Raising a lower bound a few Pauli strings at a time: one C=C bond and one C–S σ bond of ethenethiol with its H4–C1–C2–S dihedral at 88°

Ethenethiol (C₂H₄S, SMILES C=CS, with its heavy atoms numbered from the left), turned about its C1–C2 bond so that the dihedral H4–C1–C2–S is 88° (from 0°). Bond lengths in Å: C1–C2 1.32; C2–S 1.75. We keep 6 electrons in 6 atom-centred combinations of RHF/def2-SVP orbitals, and freeze the other 26. They are 1 = sp(C1→C2), 2 = sp(C2→C1), 3 = sp(C2→S), 4 = sp(S→C2), 5 = p(C1), 6 = p(C2).

We keep only the states in which each of the orbital pairs (1, 2), (3, 4) and (5, 6) holds one up and one down electron. Each electron is then a qubit, which is 0 in the first orbital of its pair and 1 in the second. Qubits 1, 2 and 3 are the pairs' up electrons, and 4, 5 and 6 their down electrons. Leaving out states can only raise the energy, so a lower bound for these qubits is not one for the whole active space. In Pauli strings, with rounded coefficients in millihartree and without its constant or any very small terms, H is defined as the average of this sum and its image under the exchange of qubits 1 ↔ 4, 2 ↔ 5 and 3 ↔ 6:
−1299 X1 − 23 Z1 − 732 X2 + 58 Z2 − 201 X3 − 112 Z3 − 2 X1Z2 + 2 Y1Y2 − 57 Z1Z2 − 9 X1X3 − 3 X1Z3 − 14 Y1Y3 + 2 Z1X3 + 126 Z1Z3 + 17 X1X4 + 142 Z1Z4 − 5 X1Z5 + 6 Z1X5 − 79 Z1Z5 + 9 X1X6 + 193 Z1Z6 − 2 X2Z3 + 2 Y2Y3 − 46 Z2Z3 + 18 X2X5 − 10 X2Z5 + 129 Z2Z5 − 3 X2Z6 − 3 Z2X6 − 69 Z2Z6 + 5 X3X6 + 7 X3Z6 + 118 Z3Z6

E₀ is the lowest eigenvalue of this H. Its energy is linear in the moments, the expectation values of Pauli strings. As H is real, we can take the state to be real, so that strings with an odd number of Y's have moment zero. We also average the state over the exchange, so that a string and its image have the same moment. Minimizing ⟨H⟩ over all values of the moments that meet a chosen set of necessary conditions is a semidefinite program, and gives a lower bound (the moment or sum-of-squares hierarchy, or bootstrap).

The conditions that we impose are:
- Box bounds: every moment is within ±1.
- The square O†O has ⟨O†O⟩ ≥ 0 for every real combination O of the operators in a chosen basis, so that their moment matrix ⟨A†B⟩ is positive semidefinite. The basis can hold 1 and any string on one or two qubits, times i if it has an odd number of Y's. Products follow from X² = Y² = Z² = 1, XY = iZ, YZ = iX and ZX = iY. A moment enters the program when it first appears in H or in a condition, so a larger basis can bring new unknowns. So we test a candidate on the known part of its matrix, leaving out the operators whose products with it are new moments.

This H is small enough to diagonalize, so we do that first. To make a trial state, we take the main kets of the exact lowest state, and optimize and round their amplitudes. This trial state, which we don't normalize, gives an upper bound. Its kets give the qubits in order, with Z = 1 on 0 and Z = −1 on 1.
ψ = 20|101010⟩ + 20|010101⟩ + 18|111000⟩ + 18|001110⟩ + 18|110001⟩ + 18|000111⟩ + 17|110100⟩ + 17|011100⟩ + 17|001010⟩ + 17|111010⟩ + 17|100110⟩ + 17|101110⟩ + 17|010001⟩ + 17|110101⟩ + 17|100011⟩ + 17|010111⟩ + 16|110000⟩ + 16|011000⟩ + 16|010100⟩ + 16|111100⟩ + 16|100010⟩ + 16|000110⟩ + 16|000011⟩ + 16|100111⟩ + 15|101000⟩ + 15|110110⟩ + 15|011110⟩ + 15|111110⟩ + 15|000101⟩ + 15|110011⟩ + 15|110111⟩ + 14|100000⟩ + 14|001000⟩ + 14|000100⟩ + 14|100100⟩ + 14|001100⟩ + 14|011010⟩ + 14|000001⟩ + 14|100001⟩ + 14|010011⟩ + 13|110010⟩ + 13|010110⟩ + 12|010000⟩ + 12|101100⟩ + 12|000010⟩ + 12|100101⟩ + 11|000000⟩ + 9|010010⟩ + 9|011001⟩ + 9|001011⟩ + 8|111001⟩ + 8|011101⟩ + 8|101011⟩ + 8|011011⟩ + 8|111011⟩ + 8|001111⟩ + 8|011111⟩ + 7|001001⟩ + 6|101001⟩ + 6|001101⟩ + 6|111101⟩ + 6|101111⟩ + 6|111111⟩ + 4|101101⟩
Its energy is U ≈ −2264.441. By the gap we mean U minus the lower bound, and by a gain or loss a rise or fall of the lower bound. We also use E₀ to judge our progress and decide when to stop.

We start with these operators in the basis:
Basis: 1, X1, Z1, X2, Z2, X3, Z3, X4, Z4, X5, Z5, X6, Z6
The bound is then −2718.

At each step we look for single operators or small groups that would rule out the current minimizer, and shortlist them, mainly by cheap estimates that use ψ. We try each candidate by solving again, and keep the one that raises the bound most per operator. Those that we show or work through are picked afterwards: the winner, and a sample that favours large gains and violations. Choices are made before rounding, and ties or very near ties are broken arbitrarily. Gains, losses and computed bounds follow from the rounded gaps, so a very small gain or loss shows as zero. Moments, matrix entries, weights and other diagnostics are each rounded from unrounded values, so they can disagree in the last digits, or show as zero when small. Numbers are computed in floating point unless they are called proved. Proved bounds are rounded outwards, and the windows between them come from the printed numbers. By the minimizer we mean the optimal moments, taken near their analytic centre if they aren't unique.

In tables, O combines the new operators, and perhaps some already in the basis, so that its square has a negative average at the minimizer.

Steps 1 to 7, showing only what we keep:
step | gap | add | O | ⟨O†O⟩ | in ψ | gain
1 | 454 | iY1 | Z1 − 0.7 iY1 − 0.7 Z5 | −0.82 | 0.56 | 218
2 | 236.1 | Z2Z5 | X2 − Z2Z5 − 1.4 | −1.6 | 0.73 | 117.0
3 | 119.1 | iY3 | iY1 − iY3 − 0.6 Z1 + 0.6 Z3 | −1.7 | 0.36 | 100.1
4 | 18.99 | iY2 | iY2 + 0.6 iY1 − 0.6 Z2 + 0.6 iY3 | −1.5 | 0.89 | 11.28
5 | 7.71 | Z3Z6 | X3 + X6 − 0.7 Z3Z6 − 1.8 | −0.49 | 0.34 | 5.25
6 | 2.463 | X1X4 | X1 + X4 − X1X4 − 1 | −0.11 | 0.040 | 0.534
7 | 1.929 | Z3X4 | Z3 − 0.5 iY3 − 0.5 Z3X4 + 0.26 Z6 − 0.16 X3 + 0.1 Z4 | −0.0057 | 0.011 | 0.259

The dual solution is a certificate: it writes ⟨H⟩ as the bound plus nonnegative terms, such as weighted squares. A term's slack is its value in ψ, so the slacks add up to the gap and show where the bound, or ψ, falls short. In a tight certificate, an operator's square can therefore have a large weight only if the operator nearly annihilates ψ. A certificate's split into squares isn't unique, so squares that we quote in different places can come from different splits. If a square averages to −v at the minimizer, forcing it up to zero should raise the bound by about kv²/2, where k is its stiffness. A new operator often gains more than that, since it allows other squares too. One extra solve gives the stiffness of every square: 1/k = gᵀ(∇²Φ)⁻¹g, where g is the gradient of that average with respect to the independent moments, and Φ = −μ Σ log det is the interior-point solver's barrier, summed over the blocks and scalar inequalities, at the central path's point with μ = gap/200.

Step 8. The gap is 1.670. We try 30 candidates, and show 9.
Terms with most slack, taking at most one from each block: the square of Z1 − 0.96 iY1 − 0.42 Z2 + 0.39 Z3 + … with weight 365 has 0.66.
add | lowest eigenvector of the enlarged matrix | eigenvalue −v | eigenvector's square in ψ | k | kv²/2 | gain
iY1X3, Z1X3 | 0.5 iY1X3 + 0.5 iY1 − 0.5 Z1X3 − 0.5 Z1 + … | −0.014 | 0.0054 | 280 | 0.027 | 0.094
X1Z6 | 0.5 Z2 − 0.5 X1Z6 − 0.5 iY2 + 0.4 Z6 + … | −0.058 | 0.0077 | 170 | 0.29 | 0.185
iY2Z5 | 0.7 Z2Z5 − 0.5 iY2Z5 − 0.3 Z3Z6 + 0.2 X1X4 + … | −0.27 | 0.20 | 0.48 | 0.017 | 0.028
iZ2Y5 | 0.7 Z2Z5 − 0.5 iZ2Y5 − 0.3 Z3Z6 + 0.2 X1X4 + … | −0.27 | 0.20 | 0.48 | 0.017 | 0.027
iY2Z6, Z2Z6 | 0.6 X1 − 0.5 Z2Z6 + 0.5 iY2Z6 − 0.3 + … | −0.052 | 0.019 | 130 | 0.18 | 0.122
X3Z5 | 0.5 Z2 − 0.5 iY2 + 0.4 Z5 − 0.4 X3Z5 + … | −0.10 | 0.040 | 4.4 | 0.022 | 0.051
iX4Y5 | 0.6 Z3X4 − 0.5 Z5 − 0.5 Z3 + 0.4 iX4Y5 + … | −0.045 | 0.010 | 140 | 0.14 | 0.074
iX5Y6 | 0.7 Z6 − 0.6 iX5Y6 + 0.4 Z3 − 0.1 X6 + … | −0.029 | 0.015 | 41 | 0.017 | 0.021
Z5X6 | 0.6 Z2 − 0.5 iY2 + 0.4 Z5 − 0.4 Z5X6 + … | −0.086 | 0.039 | 3.9 | 0.014 | 0.018
We keep X1Z6.

Step 9. The gap is 1.485. We try 29 candidates, and show 7.
The minimizer has ⟨Z2Z3Z5Z6⟩ = 0.73 (0.06 in ψ) and ⟨X3⟩ = 0.88. For O = Z3Z6 − 0.8 iZ3Y6 − 0.6 Z2Z5,
⟨O†O⟩ = 2 − 1.6⟨X3⟩ − 1.2⟨Z2Z3Z5Z6⟩ = 2.00 − 1.41 − 0.88 = −0.29, against 0.50 in ψ.
Adding iZ3Y6 would bring in 4 new moments, and give the enlarged matrix the lowest eigenvalue −0.24, whose eigenvector's square has stiffness 0.46, which suggests a gain of 0.013. It gains 0.103.
Other candidates:
add | eigenvector | −v | in ψ | k | kv²/2 | gain
X1X5 | 0.6 X1X5 − 0.4 X1 − 0.4 X1X4 − 0.3 X5 + … | −0.014 | 0.0069 | 50 | 0.005 | 0.006
iX1Y6 | 0.7 X1Z6 − 0.5 iX1Y6 + 0.3 X2 − 0.3 X5 + … | −0.0062 | 0.0073 | 410 | 0.008 | 0.010
X2X4 | 0.6 X2X4 − 0.4 X4 − 0.4 X1X4 − 0.3 X2 + … | −0.014 | 0.0069 | 50 | 0.005 | 0.006
iY2Z5 | 0.7 Z2Z5 − 0.6 iY2Z5 − 0.3 Z3Z6 − 0.2 X3 + … | −0.27 | 0.20 | 0.43 | 0.016 | 0.030
iZ2Y5 | 0.7 Z2Z5 − 0.6 iZ2Y5 − 0.3 Z3Z6 − 0.2 X3 + … | −0.27 | 0.20 | 0.43 | 0.016 | 0.028
X5Z6 | 0.5 Z3 − 0.5 X5Z6 − 0.4 iY3 + 0.4 Z6 + … | −0.050 | 0.018 | 21 | 0.026 | 0.018
We keep iZ3Y6.

Step 10. The gap is 1.382. We try 30 candidates, and show 9.
The minimizer has ⟨X1Z2Z5Z6⟩ = 0.067 (−0.03 in ψ; coefficient 0 in ⟨H⟩), ⟨X1⟩ = 0.987, ⟨X2⟩ = 0.983 and ⟨Z2Z3Z5⟩ = −0.021. For O = Z3 + Z2Z5 − Z3X4 − 0.9 iY2Z5,
⟨O†O⟩ = 3.81 + 2⟨Z2Z3Z5⟩ − 2⟨X1⟩ − 2⟨X1Z2Z5Z6⟩ − 1.8⟨X2⟩ = 3.810 − 0.042 − 1.974 − 0.134 − 1.769 = −0.109, against 0.064 in ψ.
Adding iY2Z5 would bring in 4 new moments, and give eigenvalue −0.066 and stiffness 10, so we expect 0.022. It gains 0.015.
Other candidates:
add | eigenvector | −v | in ψ | k | kv²/2 | gain
iY1Z3 | 0.5 X3 − 0.5 Z3Z6 + 0.4 X6 − 0.04 iY1Z3 + … | −0.0010 | 0.0078 | 4200 | 0.002 | 0.008
Z1X4 | 0.7 Z1 − 0.5 iY1 − 0.3 Z1X4 − 0.2 Z3 + … | −0.0019 | 0.0016 | 91000 | 0.16 | 0.085
X1X5 | 0.6 X1X5 + 0.5 X1Z6 − 0.5 Z6 − 0.3 X1 + … | −0.017 | 0.010 | 110 | 0.016 | 0.010
iX1Y6 | 0.8 X1Z6 − 0.5 iX1Y6 − 0.2 Z6 + 0.2 Z3X4 + … | −0.0073 | 0.012 | 150 | 0.004 | 0.009
iZ2Y5 | 0.5 Z2Z5 − 0.5 iZ2Y5 − 0.4 X1Z6 − 0.4 Z3X4 + … | −0.066 | 0.010 | 10 | 0.022 | 0.014
X3X5 | 0.6 X3 − 0.6 X3X5 − 0.3 Z3X4 + 0.3 Z3 + … | −0.0059 | 0.0093 | 140 | 0.002 | 0.001
iY3X6 | 0.7 iY3 − 0.6 Z3 − 0.3 Z6 − 0.2 iY3X6 + … | −0.0017 | 0.0011 | 8000 | 0.012 | 0.023
X4X5 | 0.6 X4X5 − 0.4 Z3 + 0.4 Z3X4 − 0.3 X1X4 + … | −0.014 | 0.0082 | 82 | 0.008 | 0.005
We keep Z1X4.

Step 11. The gap is 1.297. We try 29 candidates, and show 9.
The minimizer has ⟨X1Z2Z4⟩ = 0.13 (0.03 in ψ; coefficient 0 in ⟨H⟩), ⟨X1⟩ = 0.987 and ⟨Z1Z5⟩ = 0.03. For O = Z5 − Z1X4 + 0.9 Z1 − 0.9 X1Z5,
⟨O†O⟩ = 3.62 − 2⟨X1Z2Z4⟩ + 1.8⟨Z1Z5⟩ − 3.6⟨X1⟩ = 3.620 − 0.260 + 0.054 − 3.553 = −0.139, against 0.054 in ψ.
Adding X1Z5 would bring in 6 new moments, and give eigenvalue −0.048 and stiffness 66, so we expect 0.076. It gains 0.035.
Other candidates:
add | eigenvector | −v | in ψ | k | kv²/2 | gain
X1Z3 | 0.6 iY3 − 0.4 X1Z3 + 0.3 X6 + 0.3 X3 + … | −0.0039 | 0.0055 | 1600 | 0.012 | 0.028
X1Z4 | 0.5 Z2 − 0.5 iY2 − 0.5 X1Z4 + 0.5 Z4 + … | −0.047 | 0.0048 | 87 | 0.10 | 0.048
Y1Y5, iY1Z5 | 0.5 X1X4 + 0.5 iY1Z5 − 0.5 X1 + 0.5 Y1Y5 + … | −0.038 | 0.015 | 81 | 0.058 | 0.032
iZ2Y4, Z2Z4 | 0.5 Z2Z4 − 0.5 iZ2Y4 − 0.4 X1 − 0.4 X1X4 + … | −0.058 | 0.012 | 46 | 0.077 | 0.036
iX3Y5 | 0.7 Z1X4 − 0.6 Z1 − 0.3 Z5 + 0.2 iX3Y5 + … | −0.013 | 0.021 | 180 | 0.015 | 0.016
X3X6 | 0.5 X6 − 0.4 X3X6 + 0.4 X3 − 0.5 + … | −0.0055 | 0.0017 | 690 | 0.010 | 0.073
X4Z5 | 0.5 Z1 − 0.5 X4Z5 + 0.5 Z5 − 0.5 Z1X4 + … | −0.091 | 0.0084 | 23 | 0.10 | 0.036
X4Z6 | 0.6 Z1 − 0.4 iY1 − 0.4 X4Z6 + 0.3 X3 + … | −0.0040 | 0.0035 | 1400 | 0.011 | 0.033
We keep X3X6.

Step 12. The gap is 1.224. We try 30 candidates, and show 8.
The minimizer has ⟨X1Z2Z4⟩ = 0.124 (0.03 in ψ; coefficient 0 in ⟨H⟩), ⟨X1⟩ = 0.987, ⟨X2⟩ = 0.983 and ⟨Z1Z5⟩ = 0.031. For O = Z2 − X1Z4 − 0.9 iY2 + 0.9 Z4,
⟨O†O⟩ = 3.62 − 2⟨X1Z2Z4⟩ − 1.8⟨X2⟩ + 1.8⟨Z1Z5⟩ − 1.8⟨X1⟩ = 3.620 − 0.248 − 1.769 + 0.056 − 1.777 = −0.118, against 0.066 in ψ.
Adding X1Z4 would bring in the new moment ⟨Y1Y4⟩, and give eigenvalue −0.043 and stiffness 120, so we expect 0.11. It gains 0.064.
Other candidates:
add | eigenvector | −v | in ψ | k | kv²/2 | gain
iX1Y3 | 0.7 Z3 − 0.5 iX1Y3 + 0.3 X1Z6 − 0.3 iY3 + … | −0.0065 | 0.0062 | 2700 | 0.057 | 0.099
X1Z3 | 0.6 iY3 − 0.5 X1Z3 + 0.3 Z1X4 − 0.2 Z6 + … | −0.0076 | 0.0053 | 2500 | 0.072 | 0.082
iY1Z3, Z1Z3 | 0.6 X3 − 0.4 X1 − 0.4 iY1Z3 + 0.4 Z1Z3 + … | −0.0043 | 0.0041 | 11000 | 0.10 | 0.096
iZ2Y5 | 0.6 X3X6 − 0.5 Z2Z5 + 0.5 iZ2Y5 + 0.2 X1Z6 + … | −0.057 | 0.0056 | 5.6 | 0.009 | 0.011
X3Z6 | 0.6 X1Z6 − 0.6 X3Z6 + 0.3 X3 − 0.2 X1 + … | −0.0063 | 0.0088 | 1900 | 0.038 | 0.038
X4Z5 | 0.5 Z1 − 0.5 X4Z5 + 0.5 Z5 − 0.5 Z1X4 + … | −0.083 | 0.0085 | 31 | 0.11 | 0.046
X5X6 | 0.5 X5X6 − 0.5 X3 + 0.4 X3X6 − 0.4 X6 + … | −0.011 | 0.010 | 54 | 0.003 | 0.003
We keep iX1Y3. The new certificate has iX1Y3 in the square of iY1 − Z1 + 0.18 Z3 − 0.07 iX1Y3 + …, with weight 313, and its cross terms with iX1Y3 supply −8.0 of the coefficient −9 of ⟨X1X3⟩ in ⟨H⟩.

Step 13. The gap is 1.125. We try 30 candidates, and show 10.
Terms with most slack: the square of Z1 − 0.95 iY1 − 0.57 Z2 + 0.53 iY2 + … with weight 298 has 0.49.
The minimizer has ⟨X1Z2Z5Z6⟩ = 0.042 (−0.03 in ψ; coefficient 0 in ⟨H⟩), ⟨X1⟩ = 0.988, ⟨X2⟩ = 0.983 and ⟨Z2Z3Z5⟩ = −0.020. For O = Z6 − X1Z6 − 0.9 iY2Z5 + 0.9 Z2Z5,
⟨O†O⟩ = 3.62 − 2⟨X1⟩ + 1.8⟨Z2Z3Z5⟩ − 1.8⟨X1Z2Z5Z6⟩ − 1.62⟨X2⟩ = 3.620 − 1.976 − 0.036 − 0.076 − 1.592 = −0.060, against 0.051 in ψ.
Adding iY2Z5 would bring in 5 new moments, and give eigenvalue −0.070 and stiffness 3.9, so we expect 0.010. It gains 0.012.
Other candidates:
add | eigenvector | −v | in ψ | k | kv²/2 | gain
iY5 | 0.5 Z5 − 0.5 iY5 − 0.5 Z1X4 + 0.5 Z1 + … | −0.042 | 0.0045 | 100 | 0.088 | 0.037
iY6 | 0.5 iY6 − 0.5 Z6 − 0.4 Z1 + 0.4 Z1X4 + … | −0.0033 | 0.0052 | 970 | 0.005 | 0.024
X1Z2 | 0.7 iY1 − 0.5 Z1 + 0.4 X1Z2 − 0.3 iY2 + … | −0.0024 | 0.0052 | 1500 | 0.004 | 0.024
X1Z3 | 0.5 iX1Y3 − 0.5 X1Z3 + 0.3 Z1X4 − 0.3 Z3 + … | −0.0068 | 0.0057 | 1500 | 0.035 | 0.077
iX1Y6 | 0.7 X1Z6 − 0.5 iX1Y6 + 0.3 X3X6 + 0.3 Z3X4 + … | −0.0080 | 0.0082 | 200 | 0.006 | 0.020
Z2X4 | 0.6 Z1 − 0.5 Z1X4 + 0.4 Z2X4 − 0.2 iY2 + … | −0.0074 | 0.0078 | 790 | 0.022 | 0.035
iZ2Y5 | 0.5 Z2Z5 − 0.5 iZ2Y5 − 0.2 X3X6 + 0.2 X3 + … | −0.070 | 0.0079 | 3.9 | 0.010 | 0.012
X4Z5 | 0.5 Z1 + 0.5 Z5 − 0.5 X4Z5 − 0.5 Z1X4 + … | −0.082 | 0.0086 | 28 | 0.094 | 0.038
X5X6 | 0.5 X6 − 0.5 X5X6 + 0.4 X3 − 0.3 X3X6 + … | −0.012 | 0.0083 | 37 | 0.003 | 0.003
We keep X1Z3.

Step 14. The gap is 1.048. We try 30 candidates, and show 7.
(a) The minimizer has ⟨X1Z2Z4⟩ = 0.122 (0.03 in ψ; coefficient 0 in ⟨H⟩), ⟨X1⟩ = 0.988, ⟨X2⟩ = 0.983 and ⟨Z1Z5⟩ = 0.031. For O = Z2 − X1Z4 − 0.9 iY2 + 0.9 Z4,
⟨O†O⟩ = 3.62 − 2⟨X1Z2Z4⟩ − 1.8⟨X2⟩ + 1.8⟨Z1Z5⟩ − 1.8⟨X1⟩ = 3.620 − 0.244 − 1.769 + 0.056 − 1.778 = −0.115, against 0.066 in ψ.
Adding X1Z4 would bring in the new moment ⟨Y1Y4⟩, and give eigenvalue −0.043 and stiffness 81, so we expect 0.075. It gains 0.045.
(b) The minimizer has ⟨Z2X3Z5⟩ = −0.216 (−0.15 in ψ; coefficient 0 in ⟨H⟩) and ⟨X2⟩ = 0.9830. For O = X3 − X3X5 + 0.2 Z2Z5,
⟨O†O⟩ = 2.04 − 2⟨X2⟩ + 0.4⟨Z2X3Z5⟩ = 2.0400 − 1.9660 − 0.0864 = −0.0124, against 0.015 in ψ.
Adding X3X5 would bring in 11 new moments, and give eigenvalue −0.018 and stiffness 35, so we expect 0.006. It gains 0.003.
Gains from other candidates: iY4 → 0.039; X1Z5 → 0.039; iZ1Y5 and Z1Z5 → 0.031; iZ2Y5 → 0.009; X4Z5 → 0.033.
We keep X1Z4.

Step 15. The gap is 1.003. We try 30 candidates, and show 10.
add | eigenvector | −v | in ψ | k | kv²/2 | gain
iY4 | 0.6 iY4 + 0.5 iY1 − 0.3 Z4 − 0.3 Z1 + … | −0.010 | 0.0032 | 700 | 0.035 | 0.027
iY1Z2, Z1Z2 | 0.6 X2 + 0.3 iY1Z2 − 0.2 Z1Z2 − 0.6 + … | −0.0011 | 0.0014 | 3900 | 0.002 | 0.009
X1X3, X3X4 | 0.4 X6 − 0.4 X3X4 − 0.3 X1X3 − 0.3 X3X6 + … | −0.0067 | 0.0038 | 230 | 0.005 | 0.007
iX1Y4 | 0.5 iX1Y4 − 0.5 X1Z4 + 0.5 iY1 − 0.3 Z1 + … | −0.010 | 0.0022 | 770 | 0.039 | 0.030
iY1X4 | 0.6 Z1X4 − 0.5 iY1X4 + 0.4 X5 − 0.4 X2 + … | −0.0050 | 0.0024 | 220 | 0.003 | 0.009
X1X5 | 0.6 X1X5 + 0.3 X1Z6 − 0.3 Z6 − 0.3 Z4 + … | −0.018 | 0.012 | 50 | 0.008 | 0.007
iY2Z5 | 0.5 Z2Z5 − 0.5 iY2Z5 − 0.3 Z3X4 + 0.3 X1Z3 + … | −0.078 | 0.0081 | 5.7 | 0.017 | 0.014
iZ2Y5 | 0.5 Z2Z5 − 0.5 iZ2Y5 − 0.3 Z3X4 + 0.3 X1Z3 + … | −0.078 | 0.0082 | 5.6 | 0.017 | 0.013
X3Z6 | 0.5 iY3 + 0.4 X1Z3 − 0.4 iX1Y3 − 0.3 X3Z6 + … | −0.00077 | 0.0024 | 15000 | 0.004 | 0.005
X4Z6 | 0.5 X1Z6 − 0.4 X4Z6 − 0.4 iX1Y3 + 0.3 X1Z3 + … | −0.0045 | 0.0072 | 700 | 0.007 | 0.042
We keep X4Z6.

Step 16. The gap is 0.961. We try 49 candidates, and show 8.
add | eigenvector | −v | in ψ | k | kv²/2 | gain
iY4 | 0.5 iY1 + 0.5 iY4 − 0.4 Z1 − 0.4 Z4 + … | −0.0070 | 0.0017 | 1400 | 0.034 | 0.018
iY5, X2Z5 | 0.6 Z5 − 0.3 X2 − 0.3 X2Z5 + 0.6 + … | −0.000047 | 0.0020 | 650000 | 0.001 | 0.072
iY1Z3, Z1Z3 | 0.4 iY1Z3 − 0.4 Z1Z3 − 0.3 X3 + 0.3 + … | −0.00072 | 0.0012 | 13000 | 0.003 | 0.017
iX1Y4 | 0.5 iX1Y4 − 0.5 X1Z4 + 0.5 iY1 − 0.4 Z1 + … | −0.0075 | 0.0014 | 1300 | 0.037 | 0.026
iY2X3, iZ2Y3 | 0.4 Z1X4 + 0.4 iY2 − 0.4 X2 + 0.4 Z6 + … | −0.00041 | 0.0038 | 1500 | <0.001 | 0.012
iY2Z5 | 0.5 Z2Z5 − 0.5 iY2Z5 − 0.3 Z3X4 − 0.3 X1Z6 + … | −0.070 | 0.0051 | 8.2 | 0.020 | 0.015
iZ2Y5 | 0.5 Z2Z5 − 0.5 iZ2Y5 − 0.3 X1Z6 − 0.3 Z3X4 + … | −0.070 | 0.0051 | 8.2 | 0.020 | 0.015
iX3Y6 | 0.5 iY3 + 0.4 iX3Y6 − 0.4 Z3 − 0.3 X4Z6 + … | −0.0033 | 0.0042 | 980 | 0.005 | 0.029
We keep iY5 and X2Z5. To see why iY5 and Z5 go together, note that iY5|010111⟩ = Z5|010101⟩. These kets have amplitudes 17 and 20 in ψ, so they cancel in iY5 − 0.85 Z5. Its square averages to 0.053 in ψ, against 1.0 for iY5 alone. The new certificate has iY5 in the square of Z5 − 0.94 iY5 + 0.17 Z2 − 0.07 Z3 + …, with weight 216, and its cross terms with iY5 supply −406 of the coefficient −732 of ⟨X2⟩ in ⟨H⟩.

Step 17. The gap is 0.889. We try 29 candidates, and show 6.
The off-diagonal moments that lower the minimizer's energy most, relative to ψ, are ⟨X2⟩ = 0.9831 (0.9822 in ψ; coefficient −732 in ⟨H⟩, counting every term with this moment), ⟨X2Z5⟩ = −0.022 (−0.036 in ψ; coefficient −10 in ⟨H⟩), ⟨X1Z5⟩ = −0.017 (−0.029 in ψ; coefficient −5 in ⟨H⟩) and ⟨Y1Y3⟩ = 0.068 (0.064 in ψ; coefficient −14 in ⟨H⟩).
add | eigenvector | −v | in ψ | k | kv²/2 | gain
X2X5 | 0.5 X2X5 − 0.5 X2 − 0.5 X5 + 0.5 + … | −0.0012 | 0.00031 | 74000 | 0.053 | 0.025
iX2Y5 | 0.7 X2Z5 − 0.6 iX2Y5 − 0.2 Z5 + 0.1 X6 + … | −0.0041 | 0.0038 | 1300 | 0.011 | 0.066
iZ2Y5 | 0.5 Z2Z5 − 0.5 iZ2Y5 − 0.3 Z3X4 − 0.3 X1Z6 + … | −0.068 | 0.0051 | 8.5 | 0.020 | 0.014
X2Z6 | 0.6 Z5 + 0.5 X2Z6 − 0.5 X2Z5 − 0.2 Z6 + … | −0.039 | 0.016 | 28 | 0.021 | 0.018
iX3Y6 | 0.6 iX3Y6 − 0.5 X2Z5 + 0.5 Z5 − 0.2 X4Z6 + … | −0.025 | 0.0063 | 82 | 0.026 | 0.045
X5Z6 | 0.6 X2Z5 − 0.5 X5Z6 − 0.3 iY5 − 0.3 iY2 + … | −0.018 | 0.016 | 83 | 0.013 | 0.023
We keep iX2Y5.

With 18 operators added, the bound is −2265.264 and the gap is 0.823. We stop here, because little is left to gain in this way.

Putting every allowed operator into the basis would leave a gap of 0.568.

To see which of the first 16 choices still matter, we take each out of the final basis in turn:
operators | gain when added | loss if removed now
iY1 | 218 | 18.12
Z2Z5 | 117.0 | 0.001
iY3 | 100.1 | 2.32
iY2 | 11.28 | 3.96
Z3Z6 | 5.25 | 0.035
X1X4 | 0.534 | 0.007
Z3X4 | 0.259 | 0.077
X1Z6 | 0.185 | 0.045
iZ3Y6 | 0.103 | 0.225
Z1X4 | 0.085 | 0.171
X3X6 | 0.073 | 0.130
iX1Y3 | 0.099 | 0.024
X1Z3 | 0.077 | 0.079
X1Z4 | 0.045 | 0.016
X4Z6 | 0.042 | 0.037
iY5, X2Z5 | 0.072 | 0.138

The sum-of-squares certificate for the conditions that we chose, rounded to rational numbers and verified in exact arithmetic, proves E₀ ≥ −2265.264. These are some of its main squares:
weight | operator | slack
651 | Z1 − 0.98 iY1 + 0.07 X1Z6 + 0.06 Z4 + … | 0.28
358 | Z2 − 0.95 iY2 + 0.18 Z5 − 0.18 iY5 + … | 0.25
93 | Z3 − 0.97 iY3 + 0.52 Z6 − 0.26 + … | 0.23
4.9 | iX1Y3 − 0.84 X1Z3 − 0.7 X1Z6 + 0.42 X3X6 + … | 0.03
3.4 | Z5 − 0.84 iY5 − 0.31 iX2Y5 − 0.33 + … | 0.01
0.84 | iY3 − 0.92 Z4 − 0.91 iY1 + 0.88 X1Z4 + … | 0.01
Note that Z1|001010⟩ = iY1|101010⟩. These kets have amplitudes 17 and 20 in ψ, so they cancel in Z1 − 0.85 iY1. Its square averages to 0.042 in ψ, against 1.0 for Z1 alone.
Note that Z2|111010⟩ = iY2|101010⟩. These kets have amplitudes 17 and 20 in ψ, so they cancel in Z2 − 0.85 iY2. Its square averages to 0.053 in ψ, against 1.0 for Z2 alone.
Note that Z3|100010⟩ = iY3|101010⟩. These kets have amplitudes 16 and 20 in ψ, so they cancel in Z3 − 0.8 iY3. Its square averages to 0.22 in ψ, against 1.0 for Z3 alone.

With the trial state, we have proved −2265.264 ≤ E₀ ≤ −2264.440, a window of 0.824. Our earlier diagonalization gave E₀ ≈ −2265.009, so the lower bound is off by 0.255 and the upper by 0.569.